Ground-state energy in 11 dimensions of matter with the Riesz repulsion 1/r¹²

Identical classical particles lie in 11 dimensions at mean density 1, with the pair energy v(r) = 1/r¹². Bound e₀, the infimum of the energy per particle e over all periodic configurations, with any cell and any number of particles in it.

Bounds are rounded outwards (lower ones down, upper ones up). Gaps come from the printed bounds.

The potential is a mixture of Gaussians, v = ∫ exp(−τr²) dμ with dμ = τ⁵ dτ/Γ(6). Each is positive and has a positive transform, so it contributes at least the larger of 0 and [(π/τ)^(11/2) − 1]/2. So split v at τ = π into the narrow part s = Γ(6, πr²)/(Γ(6) r¹²) and the wide part w, with ŵ(k) = ∫₀^π (π/τ)^(11/2) exp(−π²k²/τ) dμ. Poisson summation gives
e = b + ½ Σ n s(r) + ½ Σ m ŵ(k),
where n is the mean number of partners at distance r, m ≥ 0 is the Bragg intensity at |k| > 0 (1 for each reciprocal vector of a lattice), and transforms use exp(−2πik·x). Both sums are nonnegative, as in Onsager's argument, so e₀ ≥ b = [ŵ(0) − w(0)]/2 ≈ (16.0232 − 1.3353)/2, which rounds down to 7.3439.

The lowest six of 10 crystals, with both sums taken over all shells and their tails bounded:
crystal | first two r (n) | ½ Σ n s | first two k (m) | ½ Σ m ŵ | e, at most
A₁₁⁺⁴ | 1.433 (132), 1.52 (440) | 0.7734 | 1.396 (132), 1.612 (990) | 0.2808 | 8.399
A₁₁⁺³ | 1.396 (132), 1.612 (990) | 0.810 | 1.433 (132), 1.52 (440) | 0.278 | 8.432
D₁₁⁺ | 1.414 (220), 1.658 (1024) | 0.866 | 1.414 (220), 1.658 (1024) | 0.295 | 8.505
A₁₁⁺⁶ | 1.357 (132), 1.487 (132) | 1.090 | 1.345 (132), 1.648 (924) | 0.342 | 8.776
A₁₁⁺² | 1.345 (132), 1.648 (924) | 1.1262 | 1.357 (132), 1.487 (132) | 0.3391 | 8.810
D₁₁ | 1.328 (220), 1.878 (5302) | 1.9619 | 1.065 (22), 1.506 (220) | 0.6523 | 9.959

The sums can't both be small. For any radial Schwartz function g, Σ n g(r) − Σ m ĝ(k) = ĝ(0) − g(0), so g ≤ s and ĝ ≥ −ŵ give Cohn and Kumar's bound e₀ ≥ b + [ĝ(0) − g(0)]/2. One shell, the same in r and k, satisfies this identity for every cubic in x = πr² times e⁻ˣ if 8x² − 90x + 195 = 0 and n = m = eˣ/((4/11)x − 1). The larger root is x = 8.320, so r = 1.6274 and n = 2028. A cubic can thus gain at most (2028/2)(0.0004740 + 0.0002013), which rounds up to 0.685. With x = πr² and y = πk², the transform takes x, x², x³ times e⁻ˣ to 5.5 − y, 35.75 − 13y + y², 268.125 − 146.25y + 22.5y² − y³ times e⁻ʸ. So
g = (0.177 + 0.0355x + 0.13x² − 0.0132x³) e⁻ˣ has
ĝ = (1.4805 + 0.205y − 0.167y² + 0.0132y³) e⁻ʸ.
Interval arithmetic proves both inequalities for this pair, which gains 0.65175: e₀ ≥ 7.99.

Optimized polynomials, verified in the same way. Gaps are relative to the upper bound. The shells (uncertified) are the first with a weight over 0.001 in the relaxed optimum, the cheapest n, m ≥ 0 that obey Poisson's formula to that degree. No configuration need have them.
degree | r (n) | k (m) | lower bound | gap | seconds
3 | 1.627 (2028) | 1.627 (2028) | 8.028 | 4.4% | 0.09
7 | 1.567 (1186), 2.191 (3.42×10⁴) | 1.567 (1186), 2.191 (3.42×10⁴) | 8.177 | 2.6% | 0.1
11 | 1.552 (1038), 2.12 (2.03×10⁴) | 1.552 (1038), 2.119 (2.03×10⁴) | 8.213 | 2.2% | 0.2
19 | 1.548 (991), 2.093 (1.65×10⁴) | 1.548 (991), 2.093 (1.65×10⁴) | 8.225 | 2.1% | 0.2
31 | 1.547 (986), 2.089 (1.60×10⁴) | 1.547 (986), 2.089 (1.60×10⁴) | 8.226 | 2.1% | 0.5
So 8.226 ≤ e₀ ≤ 8.399.

On the A₁₁⁺⁴ crystal, the slack n (s − g)/2 or m (ŵ + ĝ)/2 of the last g is shared as 28.0% at r = 1.433, 2.3% at r = 1.52, 17.9% at r = 1.755, 36.3% at k = 1.396, 7.6% at k = 1.612, 3.5% at k = 1.974 and 4.4% farther out.